Enclosing the natural occupation numbers of isoalloxazine

Isoalloxazine, C₁₀H₆N₄O₂, has the SMILES O=c1nc2[nH]c3ccccc3nc-2c(=O)[nH]1, whose order numbers its heavy atoms. It is held planar, with these (y, z) in Å: O1 (−1.45, 4.69), C2 (−0.85, 3.63), N3 (−1.49, 2.40), C4 (−0.75, 1.32), N5 (−1.37, 0.10), C6 (−0.70, −1.10), C7 (−1.37, −2.34), C8 (−0.62, −3.51), C9 (0.78, −3.47), C10 (1.45, −2.26), C11 (0.72, −1.05), N12 (1.39, 0.15), C13 (0.72, 1.25), C14 (1.44, 2.57), O15 (2.65, 2.69), N16 (0.57, 3.64). Hydrogens lie on the outer bisectors, with N–H = 1.01 Å and C–H = 1.09 Å. Ĥ is the Coulomb Hamiltonian of 18 π electrons (92 more are frozen) in 11 orbitals: π₁² π₂² π₃² π₄² π₅² π₆² π₇² π₈² π₉² of Hartree–Fock (RHF) in 6-31G, and the lowest 2 of the 7 virtual π combinations closest to the STO-3G space. Its rounded integrals define a finite-basis problem, not the continuum one. Energies are in mEh, with totals counted from E(RHF) = −749.397 Eh. The Fock levels are π₁ −682 (18% on N5), π₂ −629 (22% on N16), π₃ −579, π₄ −537, π₅ −516 (25% on N12), π₆ −442 (23% on N3), π₇ −419 (40% on N16), π₈ −373 (30% on C7), π₉ −334 (21% on N3), π₁₀ 57 (27% on N12) and π₁₁ 145 (23% on C4). Percentages are uncertified weights of orbitals on atoms and, below, of vectors in excitations i → a of the RHF determinant (only the largest are listed).

ψ is the lowest of 1210 ¹A′ states (in Cs), and n₁ ≥ … ≥ n₁₁ are the eigenvalues of its spin-summed one-electron density matrix. Given sharp floors L under its energy and β under the next level, bound them from the energies E and occupations of trial states φ: the normalized Møller–Plesset wavefunctions through a given order. Bounds are rounded outwards. Widths are taken from the printed bounds; other table entries, intermediate steps and diagnostics use unrounded values.

As an exception, sums of occupations come from their rounded bounds. The margin (±) from Weyl's inequality is rounded up.

The second ¹A′ level (89% π₉ → π₁₀), rounded down, is β = 199. A verified Cholesky factorization of Ĥ − β plus a rank-one term proves that only ψ lies below it (this step needs the whole matrix, and is not timed below). A converged Temple bound gives L ≈ −25.6761. By Eckart, the angle between φ and ψ has sin²θ ≤ (E − L)/(β − L). Half of any orbital's occupation is a probability, sin²α, and no measurement separates two states by more than their angle, so α moves by at most θ. By min–max this holds for each n_k.

Order 1 lies 2.1086 above L, so θ ≤ arcsin √(2.1086/224.676) ≈ 0.09703. Its n₁₀ = 0.0221 has α = 0.1054, so ψ's lies between 2 sin²(0.1054 − θ) and 2 sin²(0.1054 + θ), in [0.0001, 0.0809]. Its n₉ = 1.9876 has α = 1.4919, so ψ's lies between 2 sin²(1.4919 − θ) and 2, in [1.938, 2]. Weyl's inequality with the trace distance gives only n₁₀ = 0.0221 ± 0.194, which does not even prove it positive. The last column divides by the uncertified true n₁₀ = 0.0383.
φ | dimension | ms to find φ | E − L | θ ≤ | true θ (uncertified) | n₉ of φ | of ψ | n₁₀ of φ | of ψ | width/n₁₀
RHF | 1 | <0.1 | 25.7 | 0.345 | 0.18 | 2 | [1.771, 2] | 0 | [0, 0.229] | 6.0
order 1 | 190 | 1 | 2.11 | 0.0971 | 0.056 | 1.9876 | [1.938, 2] | 0.0221 | [0.0001, 0.0809] | 2.1
order 2 | 1210 | 2 | 0.259 | 0.0340 | 0.021 | 1.9791 | [1.963, 1.991] | 0.0321 | [0.017, 0.052] | 0.91
order 3 | 1210 | 3 | 0.0402 | 0.0134 | 0.0087 | 1.9755 | [1.969, 1.982] | 0.0362 | [0.029, 0.044] | 0.39
order 4 | 1210 | 4 | 0.00689 | 0.00554 | 0.0037 | 1.9742 | [1.9715, 1.9766] | 0.0375 | [0.0345, 0.0407] | 0.16
order 6 | 1210 | 5 | 0.000249 | 0.00106 | 0.00073 | 1.9734 | [1.97289, 1.97387] | 0.0382 | [0.0376, 0.0388] | 0.031

With order 6's θ ≤ 0.00106:
occupation | φ's natural orbital | in φ | α | in ψ
n₁ | 49% π₂ | 1.9997 | 1.5591 | [1.999675, 1.999774]
n₂ | 49% π₃ | 1.9990 | 1.5487 | [1.99893, 1.99912]
n₃ | 52% π₄ | 1.9989 | 1.5473 | [1.99879, 1.99900]
n₄ | 49% π₇ | 1.9986 | 1.5439 | [1.99843, 1.99867]
n₅ | 23% π₁ | 1.9974 | 1.5344 | [1.99719, 1.99751]
n₆ | 54% π₈ | 1.9954 | 1.5231 | [1.99524, 1.99565]
n₇ | 38% π₆ | 1.9909 | 1.5034 | [1.99064, 1.99122]
n₈ | 36% π₉ | 1.9852 | 1.4848 | [1.98486, 1.98559]
n₉ | 30% π₅ | 1.9734 | 1.4552 | [1.97289, 1.97387]
n₁₀ | 98% π₁₀ | 0.0382 | 0.1387 | [0.0376, 0.0388]
n₁₁ | 98% π₁₁ | 0.0232 | 0.1080 | [0.02279, 0.02370]

The weak occupations, from n₁₀ on, add up to [0.0603, 0.0625], while 18 less the others gives [0.0595, 0.0634]. Between 0.02 and 1.98, a common rule for choosing active orbitals, lie n₉ to n₁₁, and provably no others. Lowering L by 0.1 would widen n₁₀ to [0.027, 0.051], by 1 to [0.010, 0.084] and by 10 to [0, 0.231].